The order of the low levels of He₂H₂⁴⁺ (pair of crossed bonds R apart, R = 1.5 bohr)

Two electrons move in the continuum around fixed nuclei: the bonds He(1)–He(2) and H(1)–H(2) have length R and are perpendicular to each other and to the line between their midpoints, which are R apart, where R = 1.5. In atomic units Ĥ = h₁ + h₂ + 1/r₁₂, with h = −∇²/2 − 2/r_He(1) − 2/r_He(2) − 1/r_H(1) − 1/r_H(2). Energies omit the nuclear repulsion, 1/1.5 + 4/1.5 + 4·2/1.837 ≈ 7.688. The point group is C2v, with He(1) at (0.75, 0, −0.50), He(2) at (−0.75, 0, −0.50), H(1) at (0, 0.75, 1.00) and H(2) at (0, −0.75, 1.00). Levels are numbered 1¹A₁, 2¹A₁, … in each sector. How much of their order can be proved?

Bounds are rounded outwards (lower ones down, upper ones up). Gaps come from the printed numbers.

The states of h below −0.84 are counted by the eigenvalues above 1 of its Birman–Schwinger kernel. Expanding that in 2024 Sturmians, with a bound on the rest, shows that eigenvalue number 30 is at most 0.968, so there are only 29: 12×a₁ + 7×b₁ + 7×b₂ + 3×a₂. Gaussian orbitals |i⟩ approximate those, and 4×a₁ + 2×b₁ + b₂ + a₂ more allow for correlation. Bounds on their residuals prove h ≥ Σ eᵢ|i⟩⟨i| − 0.84(1 − P), where P projects on all 37. These are the main ones used below, with their radius about the centre of charge, their mean inverse distance from each kind of centre (which shows where they sit) and their e:

orbital | √⟨r²⟩ | ⟨1/r_He(1)⟩ | ⟨1/r_H(1)⟩ | e
1a₁ | 1.03 | 1.35 | 0.62 | −4.822
1b₁ | 1.22 | 1.44 | 0.54 | −3.879
2a₁ | 1.43 | 0.70 | 1.03 | −3.241
1b₂ | 1.56 | 0.65 | 0.79 | −2.776
3a₁ | 2.2 | 0.62 | 0.47 | −2.134
2b₁ | 2.0 | 0.60 | 0.60 | −1.997
4a₁ | 2.0 | 0.69 | 0.49 | −1.978
2b₂ | 2.0 | 0.56 | 0.69 | −1.946
1a₂ | 2.2 | 0.55 | 0.47 | −1.765

Without repulsion a configuration has its bare energy, the sum of its e. A state with an electron outside P is only known to lie above −4.822 − 0.84 = −5.662, a ceiling on every bound from these orbitals. Bazley's projection restores part of the repulsion: by Cauchy–Schwarz, 1/r₁₂ is at least the operator that is (Q r₁₂ Q)⁻¹ on a set Q of configurations and 0 elsewhere, so that replacement lowers every level. Here Q holds all 1369 products, and the true Ĥ in the same space gives upper bounds (35 s). Each gap is relative to the level's distance below the one-electron ion at −4.819.

level | leading configuration (uncertified) | its bare energy | lower | upper | gap
1¹A₁ | (1a₁)² 96% | −4.822 − 4.822 = −9.644 | −8.734 | −8.687 | 1.2%
1³B₁ | 1a₁ 1b₁ over 99% | −4.822 − 3.879 = −8.701 | −8.064 | −8.045 | 0.59%
1¹B₁ | 1a₁ 1b₁ 94% | −4.822 − 3.879 = −8.701 | −7.603 | −7.507 | 3.6%
1³A₁ | 1a₁ 2a₁ 99% | −4.822 − 3.241 = −8.063 | −7.490 | −7.474 | 0.60%
2¹A₁ | 1a₁ 2a₁ 92% | −4.822 − 3.241 = −8.063 | −7.384 | −7.349 | 1.4%
1³B₂ | 1a₁ 1b₂ 98% | −4.822 − 2.776 = −7.598 | −7.029 | −7.007 | 1.0%
1¹B₂ | 1a₁ 1b₂ 95% | −4.822 − 2.776 = −7.598 | −6.950 | −6.906 | 2.1%
3¹A₁ | (1b₁)² 85% | −3.879 − 3.879 = −7.758 | −6.869 | −6.786 | 4.2%
2³B₁ | 1b₁ 2a₁ 97% | −3.879 − 3.241 = −7.120 | −6.561 | −6.542 | 1.1%
2¹B₁ | 1b₁ 2a₁ 76% | −3.879 − 3.241 = −7.120 | −6.545 | −6.523 | 1.3%
2³A₁ | 1a₁ 3a₁ 95% | −4.822 − 2.134 = −6.956 | −6.459 | −6.445 | 0.86%
4¹A₁ | 1a₁ 3a₁ 90% | −4.822 − 2.134 = −6.956 | −6.395 | −6.362 | 2.1%
3³B₁ | 1a₁ 2b₁ 94% | −4.822 − 1.997 = −6.819 | −6.331 | −6.313 | 1.2%
3³A₁ | 1a₁ 4a₁ 93% | −4.822 − 1.978 = −6.800 | −6.269 | −6.244 | 1.8%
2³B₂ | 1a₁ 2b₂ 97% | −4.822 − 1.946 = −6.768 | −6.267 | −6.242 | 1.8%
3¹B₁ | 1a₁ 2b₁ 71% | −4.822 − 1.997 = −6.819 | −6.255 | −6.204 | 3.7%
2¹B₂ | 1a₁ 2b₂ 93% | −4.822 − 1.946 = −6.768 | −6.245 | −6.210 | 2.5%
5¹A₁ | 1a₁ 4a₁ 76% | −4.822 − 1.978 = −6.800 | −6.219 | −6.173 | 3.4%
1¹A₂ | 1a₁ 1a₂ 56% | −4.822 − 1.765 = −6.587 | −6.173 | −6.158 | 1.1%

The same calculation puts every other level at −6.149 or above, so exactly 11·1 + 8·3 = 35 states lie lower, counting each level's spin and spatial degeneracy. The proved order is 1¹A₁ < 1³B₁ < 1¹B₁ < 1³A₁ < 2¹A₁ < 1³B₂ < 1¹B₂ < 3¹A₁ < {2³B₁, 2¹B₁} < 2³A₁ < 4¹A₁ < 3³B₁ < {3³A₁, 2³B₂, 3¹B₁, 2¹B₂, 5¹A₁, 1¹A₂}, with chains of overlapping enclosures in braces. Within braces, 3³A₁ and 2³B₂ lie below 5¹A₁ and 1¹A₂; 3¹B₁ and 2¹B₂ lie below 1¹A₂. Repulsion puts 1¹B₂ below 3¹A₁, although 1a₁ 1b₂ starts 0.160 above (1b₁)².

Separate Temple–Lehmann bounds with correlated Gaussians narrow 1¹A₁ to [−8.691622, −8.691507], 1³B₁ to [−8.0467273, −8.0466586] and 1¹B₁ to [−7.518562, −7.518303].

Where one configuration makes up at least half of both a triplet and a singlet of the same symmetry, the best of these enclosures test Hund's rule. The means are those of the pure configuration in each spin:

configuration | levels | ⟨r₁₂⟩ | ⟨1/r₁₂⟩ | singlet − triplet | lower level
1a₁ 1b₁ | 1³B₁, 1¹B₁ | 1.70, 1.03 | 0.662, 1.32 | [0.5280966, 0.5284243] | triplet
1a₁ 2a₁ | 1³A₁, 2¹A₁ | 1.88, 1.63 | 0.601, 0.789 | [0.090, 0.141] | triplet
1a₁ 1b₂ | 1³B₂, 1¹B₂ | 1.89, 1.68 | 0.608, 0.750 | [0.057, 0.123] | triplet
1b₁ 2a₁ | 2³B₁, 2¹B₁ | 1.92, 1.87 | 0.591, 0.681 | [−0.003, 0.038] | undecided
1a₁ 3a₁ | 2³A₁, 4¹A₁ | 2.19, 2.10 | 0.536, 0.654 | [0.050, 0.097] | triplet
1a₁ 2b₁ | 3³B₁, 3¹B₁ | 2.23, 2.21 | 0.525, 0.588 | [0.058, 0.127] | triplet
1a₁ 4a₁ | 3³A₁, 5¹A₁ | 2.03, 1.97 | 0.587, 0.689 | [0.025, 0.096] | triplet
1a₁ 2b₂ | 2³B₂, 2¹B₂ | 2.13, 2.09 | 0.543, 0.598 | [−0.003, 0.057] | undecided